Bounds on the spread of a π₅ hole in cycl[3.3.3]azine

Cycl[3.3.3]azine, C₁₂H₉N, has the SMILES C1=CC2=CC=CC3=CC=CC(=C1)N23, whose order numbers its heavy atoms. It is held planar, with these (y, z) in Å and their images under y → −y: C1 (2.43, 1.40), C2 (2.44, 0.02), C3 (1.22, −0.71), C4 (1.20, −2.12), C5 (0, −2.81), C10 (−1.23, 2.10), C11 (0, 1.41), N13 (0, 0). Hydrogens lie on the outer bisectors, with C–H = 1.09 Å. Ĥ is the Coulomb Hamiltonian of 6 of its 14 valence π electrons (82 electrons in all are frozen) in 9 orbitals: π₅² π₆² π₇² of Hartree–Fock (RHF) in 6-31G, and the 6 virtual π combinations closest to the STO-3G space. Its rounded integrals define a finite-basis problem, not the continuum one. Energies are in eV, with totals counted from E(RHF) = −513.874 Eh. The Fock levels are π₅ −9.50 (18% each on C2 and C8), π₆ −9.49 (14% each on C4 and C6), π₇ −5.24, π₈ 3.71 (19% on N13), π₉ 5.51 (17% each on C3 and C7), π₁₀ 5.53 (24% on C11), π₁₁ 10.21 (17% each on C1 and C9), π₁₂ 10.22 (22% on C5) and π₁₃ 13.01. Percentages are uncertified weights of orbitals on atoms and, below, of vectors in excitations i → a of the RHF determinant (only the largest are listed).

ψ is the lowest of 1280 ¹A₁ states (in C₂v). An electron is suddenly removed from π₅. Bound the probability F(t) that the ion is left less than t above ψ, from k Lanczos steps on the normalized hole state. Their diagonal and off-diagonal elements a_k and b_k are fixed by its first 2k energy moments (ψ comes from an untimed, verified diagonalization). Bounds are rounded outwards. Widths are taken from the printed bounds; other table entries, intermediate steps and diagnostics use unrounded values.

The π₅ spin orbital has occupation 0.9860, and its hole spreads over 950 ²B₁ states with mean a₁ = 9.757, against Koopmans' 9.50. The variance, b₁² = 1.739², is 44% π₇² → π₁₀, 21% π₆ π₇ → π₈ and 6.8% π₆ π₇ → π₁₂. By Cantelli, F(6) ≤ 1.739²/(1.739² + 3.757²) ≈ 0.177 and F(18) ≥ 8.243²/(1.739² + 8.243²) ≈ 0.957.

With a₂ = 15.011 and b₂ = 5.491, the orthonormal polynomials at t = 12 are p₁ = 2.243/1.739 = 1.2898 and p₂ = (−3.011×1.2898 − 1.739)/5.491 = −1.0240. So a line at 12 can hold at most 1/(1 + 1.2898² + 1.0240²) ≈ 0.270. It does so when the Lanczos matrix is extended to 3×3 with the diagonal element 12 − 5.491×1.2898/(−1.0240) ≈ 18.9, which gives the rounded weights 0.7247 at 8.8, 0.2694 at 12 and 0.0060 at 22.9. By the Chebyshev–Markov–Stieltjes inequalities, its weight below t, without and with that line, encloses the true one: F(12) is in [0.724, 0.995]. No gap is needed.

The chain goes on with (a, b) = (22.7, 6.9), (30.7, 12.1), …, and 32 steps take 11 ms. The table bounds F(t), and its last row the most that any cell of a fine partition of the energy axis can hold:
t | k = 1 | k = 2 | k = 4 | k = 8 | k = 16 | k = 32
6 | [0, 0.177] | [0, 0.063] | [0, 0.007] | [0, 0.001] | [0, 0.001] | [0, 0.001]
8 | [0, 0.495] | [0, 0.337] | [0, 0.128] | [0, 0.011] | [0, 0.001] | [0, 0.001]
9 | [0, 0.841] | [0, 0.824] | [0.001, 0.811] | [0.265, 0.740] | [0.698, 0.706] | [0.705, 0.706]
10 | [0.019, 1] | [0.156, 0.979] | [0.500, 0.885] | [0.675, 0.775] | [0.704, 0.709] | [0.705, 0.706]
11 | [0.337, 1] | [0.536, 0.989] | [0.670, 0.939] | [0.702, 0.889] | [0.704, 0.863] | [0.705, 0.706]
12 | [0.624, 1] | [0.724, 0.995] | [0.743, 0.988] | [0.778, 0.976] | [0.865, 0.941] | [0.887, 0.889]
14 | [0.856, 1] | [0.866, 1] | [0.911, 0.998] | [0.937, 0.995] | [0.950, 0.994] | [0.958, 0.991]
18 | [0.957, 1] | [0.965, 1] | [0.985, 0.999] | [0.990, 0.998] | [0.992, 0.997] | [0.993, 0.995]
any one line | ≤ 1 | ≤ 0.96 | ≤ 0.82 | ≤ 0.73 | ≤ 0.71 | ≤ 0.69

Diagonalization (uncertified) finds the main lines 0.69 at 8.82 (66% π₅ hole), 0.18 at 11.07 (48% π₇² → π₁₀), 0.065 at 12.41 (63% π₆ π₇ → π₈) and 0.021 at 13.85 (26% π₆ π₇ → π₈). The widest interval left, at t = 14, is 0.15 eV from the line at 13.85. By k = 32, at least 31% of the π₅ hole is provably outside its strongest line.

For each hole, the same bounds on F at a window's two ends bound the weight in it:
hole | occupation | a₁ | b₁ | k | heaviest Ritz line | window | weight in it
π₅ | 0.986 | 9.76 | 1.74 | 32 | 0.686 at 8.82 | 7 to 11 | [0.705, 0.706]
π₆ | 0.986 | 9.75 | 1.73 | 32 | 0.709 at 8.82 | 7 to 11 | [0.708, 0.709]
π₇ | 0.971 | 5.69 | 2.63 | 32 | 0.952 at 5.11 | 3 to 7 | [0.951, 0.952]